Testing a local energy with a kink for a linear-plus-quadratic potential on the line

A particle on the line has H = −d²/dx² + V with V = 9x² + |x|/2 (ħ²/2m = 1). E₀ is its lowest energy. It is claimed that ξ = exp(3|x|/2 − 3x²/2) has Hξ/ξ ≥ C = 3/4 for x ≠ 0, and hence that E₀ ≥ C. Check the argument and its conclusion.

Bounds are rounded outwards (lower ones down, upper ones up). Gaps and percentages come from the rounded numbers as printed.

The ground state has no node, so work among even states. By symmetry all formulas are written for x > 0.

With W = −ξ′/ξ = 3x − 3/2 and U = V + W′ − W²,
  W′ = 3 and W² = 9x² − 9x + 9/4
  U = 19x/2 + 3/4
  U − 3/4 = 19x/2 ≥ 0
so the premise is right. But W jumps from 3/2 to −3/2 at the origin, which adds −3δ(x) to U. The argument proves only H + 3δ(x) ≥ 3/4.

For real W(x), integrating ‖ψ′ + Wψ‖² by parts gives H = A†A + U, with A = d/dx + W and U = V + W′ − W² (W(0) = 0 leaves no boundary term). As A†A ≥ 0, E₀ ≥ inf U, and a number lies under U if the difference can be written with no negative term. With W = ax, U = (9 − a²)x² + x/2 + a, and inf U is largest near a = 3.00. For W = 3x,
  W′ = 3 and W² = 9x²
  U = x/2 + 3
  U − 3 = x/2 ≥ 0
so E₀ ≥ 3. That exceeds C, so the conclusion happens to be true.

Upper bound. The mean energy of any trial state is at least E₀. The state ψ = e^(−a²x²/2) has ⟨xⁿ⁺²⟩/⟨xⁿ⟩ = (n + 1)/(2a²) and ⟨x⟩ = 1/(√π·a), and kinetic energy a²/2. So ⟨H⟩ = a²/2 + 9/(2a²) + 1/(2√π·a), which has a minimum near a = 1.76, and a = 7/4 gives E₀ ≤ 49/32 + 72/49 + 2/(7√π) < 3.16184.

So 3.00000 ≤ E₀ ≤ 3.16184, a gap of 5.1% of the zero-point energy. Numerically (uncertified) E₀ ≈ 3.161718. On the same scale the lower bound misses it by 5.1%, and the upper by 0.0039%. C = 0.75 lies below the numerical E₀ by 76% of that scale.